Bounds on two electrons on five charges 5/4 (regular pentagon, R = 1.5 bohr) carried over from other molecules

Two electrons move in the continuum around fixed point charges: X(1), X(2), X(3), X(4) and X(5) go round a regular pentagon of side R, where R = 1.5. In atomic units Ĥ = h₁ + h₂ + 1/r₁₂, with h = −∇²/2 − (5/4)/r_X(1) − (5/4)/r_X(2) − (5/4)/r_X(3) − (5/4)/r_X(4) − (5/4)/r_X(5). Energies omit the Coulomb energy among the centres, 5·(25/16)/1.5 + 5·(25/16)/2.427 ≈ 8.427. The point group is D5h, with X(1) at (1.28, 0, 0) and the others placed by symmetry. How well do certified results for other charges and sizes bound the energy E of its lowest singlet and triplet, with no new integral?

Bounds are rounded outwards (lower ones down, upper ones up), with L/κ and its weighted sum rounded down and the cost of missing charge up. Percentages come from the printed numbers.

Let another molecule have the certified lower bound L, and fit on some of these centres when enlarged κ times. Scaling gives κT − ΣZ/r + 1/r₁₂ ≥ L/κ with its charges Z, where T is the kinetic energy. Averaging over equivalent placings shares those charges out. From a library of solved molecules of comparable charge and size, a linear program picks some, with weights w that use no more repulsion than Ĥ has (Σw ≤ 1), and leave a share t = 1 − Σwκ ≥ 0 of T. If charges totalling z are missing once w is rounded down, they and tT are bounded like a hydrogenic atom, which costs z²/t for singlets and 5z²/(8t) for triplets. Then E is at least Σ wL/κ less that cost. Each row names a molecule, its charges and the centres that it is put on, and κ is the first two centres' distance here over that in the molecule (rounded up if irrational). The linear program is run with molecules of up to two, four and then five centres, and a run is left out if it closes under a tenth of the remaining gap to the direct upper bound below.

singlets of diatomics | L | κ | Z at X(1) | L/κ | w
Li₂⁴⁺ (3, 3) on X(1), X(3) | −11.539 | 2.427051/2 ≈ 1.21353 | 1.2 | −9.509 | 0.297
Li₂⁴⁺ (3, 3) on X(1), X(3) | −10.670 | 2.427051/3 ≈ 0.80902 | 1.2 | −13.189 | 0.64
B₂⁸⁺ (5, 5) on X(1), X(3) | −32.327 | 2.427051/1.25 ≈ 1.94165 | 2 | −16.650 | 0.062
weighted sum |  | 0.99857351 | 1.2484 | −12.2975 | 0.999

With z = 5·0.0016 and t = 0.00142649, E ≥ −12.2975 − 0.0449 = −12.3424.

singlets of up to five centres | L | κ | Z at X(1) | L/κ | w
H₅³⁺ (1, 1, 1, 1, 1) on X(1), X(2), X(3), X(4), X(5) | −6.172 | 1.5/1.25 = 1.2 | 1 | −5.144 | 11/36
H₅³⁺ (1, 1, 1, 1, 1) on X(1), X(2), X(3), X(4), X(5) | −4.369 | 1.5/2 = 0.75 | 1 | −5.826 | 4/9
He₅⁸⁺ (2, 2, 2, 2, 2) on X(1), X(2), X(3), X(4), X(5) | −15.520 | 1.5/1.25 = 1.2 | 2 | −12.934 | 0.25
weighted sum |  | 1 | 1.25 | −7.3947 | 1

No charge is missing, so E ≥ −7.3947. From above, the library's best singlet trial function for this shape, that of H₅³⁺ (1, 1, 1, 1, 1) on X(1), X(2), X(3), X(4), X(5), with κ = 0.75, has T ≤ 1.081, 1/r₁₂ ≤ 0.455 and Σ1/r ≥ 1.180 at X(1)/X(2)/X(3)/X(4)/X(5), so E ≤ 1.081/0.75² + (0.455 − 6.25·1.180)/0.75 ≤ −7.304.

triplets of diatomics | L | κ | Z at X(1) | L/κ | w
Li₂⁴⁺ (3, 3) on X(1), X(3) | −10.670 | 2.427051/3 ≈ 0.80902 | 1.2 | −13.189 | 0.361
BeLi⁵⁺ (4, 3) on X(1), X(3) | −15.518 | 2.427051/2 ≈ 1.21353 | 1.4 | −12.788 | 0.583
weighted sum |  | 0.99954421 | 1.2494 | −12.2167 | 0.944

With z = 5·0.0006 and t = 0.00045579, E ≥ −12.2167 − 0.0124 = −12.2291.

triplets of up to five centres | L | κ | Z at X(1) | L/κ | w
H₅³⁺ (1, 1, 1, 1, 1) on X(1), X(2), X(3), X(4), X(5) | −5.483 | 1.5/1.25 = 1.2 | 1 | −4.570 | 11/36
H₅³⁺ (1, 1, 1, 1, 1) on X(1), X(2), X(3), X(4), X(5) | −4.099 | 1.5/2 = 0.75 | 1 | −5.466 | 4/9
He₅⁸⁺ (2, 2, 2, 2, 2) on X(1), X(2), X(3), X(4), X(5) | −14.732 | 1.5/1.25 = 1.2 | 2 | −12.277 | 0.25
weighted sum |  | 1 | 1.25 | −6.8950 | 1

No charge is missing, so E ≥ −6.8950. From above, the library's best triplet trial function for this shape, that of H₅³⁺ (1, 1, 1, 1, 1) on X(1), X(2), X(3), X(4), X(5), with κ = 0.75, has T ≤ 1.417, 1/r₁₂ ≤ 0.360 and Σ1/r ≥ 1.174 at X(1)/X(2)/X(3)/X(4)/X(5), so E ≤ 1.417/0.75² + (0.360 − 6.25·1.174)/0.75 ≤ −6.784.

Solving this system directly shows the losses. In brackets is each bound's distance from the direct upper bound, relative to the ionization energy (the ion's ground energy, from a separate trial function, less this level's upper bound: −4.007 + 7.318 = 3.311 for ¹A₁′, −4.007 + 6.798 = 2.791 for ³E₁′):

spin | direct enclosure | direct, without electron repulsion | carried lower bounds | carried upper bound
singlet | [−7.3187418, −7.3186906] | −8.014 (21%) | −12.3424 (152%), −7.3947 (2.3%) | −7.304 (0.44%)
triplet | [−6.798364, −6.798190] | −7.295 (18%) | −12.2291 (195%), −6.8950 (3.5%) | −6.784 (0.51%)

The carried bounds alone put the triplet at least 0.4090 above the singlet.